Certified bond orders and charges of a C₁₀H₁₀ hydrocarbon with one pentagon in the Hubbard model

The molecule is C₁₀H₁₀, with the SMILES C=CC(=C)C=C1C=CC=C1. Its 10 carbons, numbered in that order, have one π orbital each, and the 10 bonds are 1–2–3–4, 5–6–7–8–9–10, 3–5 and 6–10. The Hamiltonian is H = −t Σ hᵢⱼ + U Σ nᵢ↑nᵢ↓, where hᵢⱼ = Σσ (c†ᵢσ cⱼσ + h.c.) hops along a bond. Here t = 1 and U = 1, so energies are in units of t.

Consider the lowest state of this finite lattice model with 10 π electrons and total spin S = Sᶻ = 0, or the equal mixture if there are several. We bound its expectation values of 12 local operators X, such as h₁₂, n₇, n₅↑n₅↓ and S₁·S₂. A bond's order is ⟨hᵢⱼ⟩/2.

Bounds are rounded outwards (lower ones down, upper ones up). Ratios and percentages come from the printed numbers.

The Hückel levels are −2.201, −1.796, −1, −0.618 (twice), 0.161, 0.754, 1.618 (twice) and 2.082, so 10 free electrons close a shell below a gap of 0.779. A Lanczos vector of spin 0 over 63,504 determinants shows that the lowest singlet has ⟨H⟩ ≤ −10.1288, against −9.9308 for the best determinant found, a correlation energy of 0.1980. So that singlet's ⟨X⟩ lies between the least and greatest values over all moments that obey its ceiling on ⟨H⟩, make ⟨A†B⟩ a positive semidefinite matrix, and have ⟨A†Z⟩ = 0 for Z = Σnᵢ − 10 and the total Sᶻ and S⁺. They are also invariant under spin rotations and the symmetry (7↔10, 8↔9). A and B run over 1, cᵢσ, nᵢ, nᵢ↑nᵢ↓, cᵢ↑cᵢ↓ and the spins Sᵢ and the families below, together with adjoints, spin-rotated images and i ↔ j.

level | added | moments | ⟨H⟩ ≥ | room under the ceiling | room/correlation energy | seconds for all X
1 | nᵢ↓cᵢ↑ on the 10 atoms | 322 | −10.2955 | 0.1667 | 84% | 3.3
2 | Sᶻᵢcⱼ↑ + S⁻ᵢcⱼ↓ on the 10 bonds | 626 | −10.1928 | 0.0640 | 32% | 9.7
3 | Sᶻᵢcₖ↑ + S⁻ᵢcₖ↓ on the 12 pairs i, k two bonds apart; c†ᵢσ cⱼσ′ and cᵢσ cⱼσ′ on the 10 bonds | 1478 | −10.1539 | 0.0251 | 13% | 79
4 | stationarity conditions, ⟨[H, A†B]⟩ = 0, true of any eigenstate, for A and B of the form cᵢ↑ or nᵢ↓cᵢ↑ | 1549 | −10.1534 | 0.0246 | 12% | 110

Each end of each interval on ⟨X⟩ has its own verified certificate.

X | free electrons | level 1 | level 2 | level 3 | level 4 | symmetry-averaged trial state
h₁₂ | 1.830 | [1.32, 1.96] | [1.53, 1.92] | [1.646, 1.871] | [1.714, 1.804] | 1.781
h₂₃ | 0.795 | [0.31, 1.27] | [0.49, 1.10] | [0.605, 0.980] | [0.741, 0.853] | 0.788
h₃₄ | 1.520 | [0.96, 1.80] | [1.21, 1.71] | [1.336, 1.642] | [1.424, 1.558] | 1.516
h₃₅ | 0.991 | [0.45, 1.43] | [0.65, 1.25] | [0.762, 1.140] | [0.887, 1.012] | 0.946
h₅₆ | 1.291 | [0.75, 1.66] | [1.05, 1.57] | [1.185, 1.504] | [1.286, 1.405] | 1.363
h₁₂ − h₂₃ | 1.035 | [0.14, 1.62] | [0.49, 1.40] | [0.689, 1.251] | [0.865, 1.061] | 0.993
n₅ | 0.721 | [0.50, 1.21] | [0.60, 1.04] | [0.674, 0.946] | [0.767, 0.854] | 0.799
n₇ | 1.116 | [0.84, 1.29] | [0.96, 1.23] | [1.013, 1.176] | [1.068, 1.113] | 1.096
n₅↑n₅↓ | 0.130 | [0.00, 0.34] | [0.042, 0.232] | [0.072, 0.192] | [0.095, 0.160] | 0.128
n₇↑n₇↓ | 0.312 | [0.06, 0.39] | [0.160, 0.339] | [0.202, 0.313] | [0.225, 0.283] | 0.263
S₁·S₂ | −0.314 | [−0.61, 0.61] | [−0.49, −0.28] | [−0.450, −0.322] | [−0.399, −0.366] | −0.389
S₂·S₃ | −0.059 | [−0.55, 0.55] | [−0.20, 0.02] | [−0.131, −0.021] | [−0.113, −0.032] | −0.070

Level 1 proves that bond 1–2 has a higher order than 2–3. Level 3 proves that the interaction lowers ⟨S₁·S₂⟩, that atom 7 has a negative π charge and that atom 5 has a positive π charge. Subtracting level 4's intervals of h₁₂ and h₂₃ would give [0.861, 1.063], 1.03 times as wide as bounding the difference itself. Stationarity narrows the intervals by 26% for S₂·S₃ up to 74% for S₁·S₂.

A worse trial state raises the ceiling. At level 3 the interval for h₂₃ then grows like this:

ceiling raised by | room | interval | width/√room
0 | 0.0251 | [0.605, 0.980] | 2.4
0.03 | 0.0551 | [0.511, 1.066] | 2.4
0.08 | 0.1051 | [0.400, 1.164] | 2.4
0.4 | 0.4251 | [−0.015, 1.491] | 2.3

From the first row to the third, the width goes as the room to the power 0.50, near the ½ expected if the least energy at fixed ⟨X⟩ is quadratic in ⟨X⟩.